Weighted Anderson clusters for the spin-(2, 1) Heisenberg sawtooth chain with biquadratic exchange

Each cell n ∈ ℤ has spins aₙ and bₙ of lengths 2 and 1 (ħ = 1), and

H = Σₙ [aₙ·bₙ + bₙ·aₙ₊₁ + 1.5 aₙ·aₙ₊₁ − 0.5 [(aₙ·bₙ)² + (bₙ·aₙ₊₁)²] − 0.75 (aₙ·aₙ₊₁)²].

Bound the ground-state energy per cell, e, by sharing each coupling among its copies in a finite cluster, equally and then optimally.

Gaps come from the printed, rounded bounds.

If the translates of K add up to H, then e is at least K's lowest level. All bounds are verified and rounded outwards. On the consecutive sites a₁, b₁, a₂, equal shares give

K = a₁·b₁ + b₁·a₂ + (3/2) a₁·a₂ − (1/2) [(a₁·b₁)² + (b₁·a₂)²] − (3/4) (a₁·a₂)².

For total spin 1, with a₁ + b₁ of length 1, 2 or 3, the matrix is [[−123/4, −11√15/5, −√21/4], [−11√15/5, −293/12, −47√35/60], [−√21/4, −47√35/60, −109/3]]. The lowest sectors of K begin at −29.25 for total spin 0 (1 multiplet), −(233 + √8017)/8 ≈ −40.3172 for 1 (3), −28.911 for 2 (3) and −18.579 for 3 (3). So e ≥ −40.318.

On the consecutive sites a₁, b₁, a₂, b₂, a₃ (written a₁…a₃), equal shares give

K = (1/2) (a₁·b₁ + a₂·b₂ + b₁·a₂ + b₂·a₃) + (3/4) (a₁·a₂ + a₂·a₃) − (1/4) [(a₁·b₁)² + (a₂·b₂)² + (b₁·a₂)² + (b₂·a₃)²] − (3/8) [(a₁·a₂)² + (a₂·a₃)²].

The lowest sectors of K begin at −34.0082 for total spin 0 (9 multiplets), −33.057 for 1 (24), −32.962 for 2 (33), −31.109 for 3 (33) and −31.831 for 4 (27). So e ≥ −34.009.

The lowest multiplet has ⟨a₁·b₁⟩ = −2.66 and ⟨a₂·b₂⟩ = 1.84; ⟨b₁·a₂⟩ = 1.84 and ⟨b₂·a₃⟩ = −2.66; ⟨(a₁·b₁)²⟩ = 7.99 and ⟨(a₂·b₂)²⟩ = 4.05; ⟨(b₁·a₂)²⟩ = 4.05 and ⟨(b₂·a₃)²⟩ = 7.99. To first order, moving part of a positive coupling to a copy with a higher mean, or of a negative coupling to a copy with a lower mean, raises the level, though the joint optimum need not follow this for every copy. Optimizing and rounding gives

K = 0.72 a₁·b₁ + 0.28 a₂·b₂ + 0.28 b₁·a₂ + 0.72 b₂·a₃ + 0.75 a₁·a₂ + 0.75 a₂·a₃ + 0.28 (a₁·b₁)² − 0.78 (a₂·b₂)² − 0.78 (b₁·a₂)² + 0.28 (b₂·a₃)² − 0.375 (a₁·a₂)² − 0.375 (a₂·a₃)².

The lowest sectors of K begin at −32.124 for total spin 0, −32.001 for 1, −32.408 for 2, −31.945 for 3 and −32.4174 for 4. So e ≥ −32.418. This cluster's −32.409 in the table below uses the shares before rounding.

Matrix-product states of bond dimension χ give e ≤ −29.312 (χ = 2), −30.377 (χ = 4), −30.607 (χ = 8), −30.665 (χ = 16), −30.696 (χ = 32) and −30.706 (χ = 48). For 6 of the 9 clusters tried, picked by their results, the table has the lower bound with equal shares, that level's total spin, and the bound with optimized shares. A gap is the distance to −30.706 as a fraction of that bound's depth below the infinite-temperature energy of −13.

cluster | spins | states | equal shares | total spin | gap | optimized | gap | time
a₁b₁a₂ | 3 | 75 | −40.318 | 1 | 54% | −40.318 | 54% | 0.02 s
a₁…b₂ | 4 | 225 | −40.839 | 2 | 57% | −40.318 | 54% | 0.02 s
a₁…a₃ | 5 | 1125 | −34.009 | 0 | 19% | −32.409 | 9.6% | 0.2 s
a₁…b₃ | 6 | 3375 | −34.740 | 1 | 23% | −32.400 | 9.6% | 0.8 s
b₁…b₄ | 7 | 10125 | −34.873 | 2 | 24% | −32.395 | 9.5% | 2 s
a₁…a₄ | 7 | 16875 | −33.333 | 1 | 15% | −32.182 | 8.3% | 4 s

So −32.182 ≤ e ≤ −30.706. The lower bound comes from the row a₁…a₄, by a separate certificate that is not printed. Optimized, a₁…a₃ already beats the −33.333 of seven spins with equal shares. On a₁…b₃ optimizing gains 2.340. With the rest kept equal, reweighting aₙ·bₙ and bₙ·aₙ₊₁ alone recovers 83% of the unrounded gain; aₙ·aₙ₊₁ alone, 7%; (aₙ·bₙ)² and (bₙ·aₙ₊₁)² alone, 60%; (aₙ·aₙ₊₁)² alone, 7% (separate gains need not add up).

On a₁…a₄, the rounded shares below, listed from left to right, prove e ≥ −32.183. This cluster's −32.182 in the table above uses the shares before rounding. At the optimum, some state of the lowest level gives all copies of a term one mean. The means are uncertified.

term | copies' means at equal shares | new shares | common mean at the optimum | trial state
aₙ·bₙ | −0.83, −0.33, 0.58 | 0.37, 0.56, 0.07 | −0.140 | −0.179
bₙ·aₙ₊₁ | 0.58, −0.33, −0.83 | 0.07, 0.56, 0.37 | −0.140 | −0.179
aₙ·aₙ₊₁ | −5.50, −3.24, −5.50 | 0.34, 0.81, 0.35 | −4.791 | −4.521
(aₙ·bₙ)² | 5.76, 5.15, 4.61 | 0.13, −0.18, −0.45 | 5.142 | 5.313
(bₙ·aₙ₊₁)² | 4.61, 5.15, 5.76 | −0.45, −0.18, 0.13 | 5.142 | 5.313
(aₙ·aₙ₊₁)² | 31.38, 19.86, 31.38 | −0.19, −0.37, −0.19 | 26.098 | 24.340

Periodic rings have the uncertified energies per cell −28.9301 for 3 cells (above [−32.182, −30.706]) and −32.1421 for 4 (inside).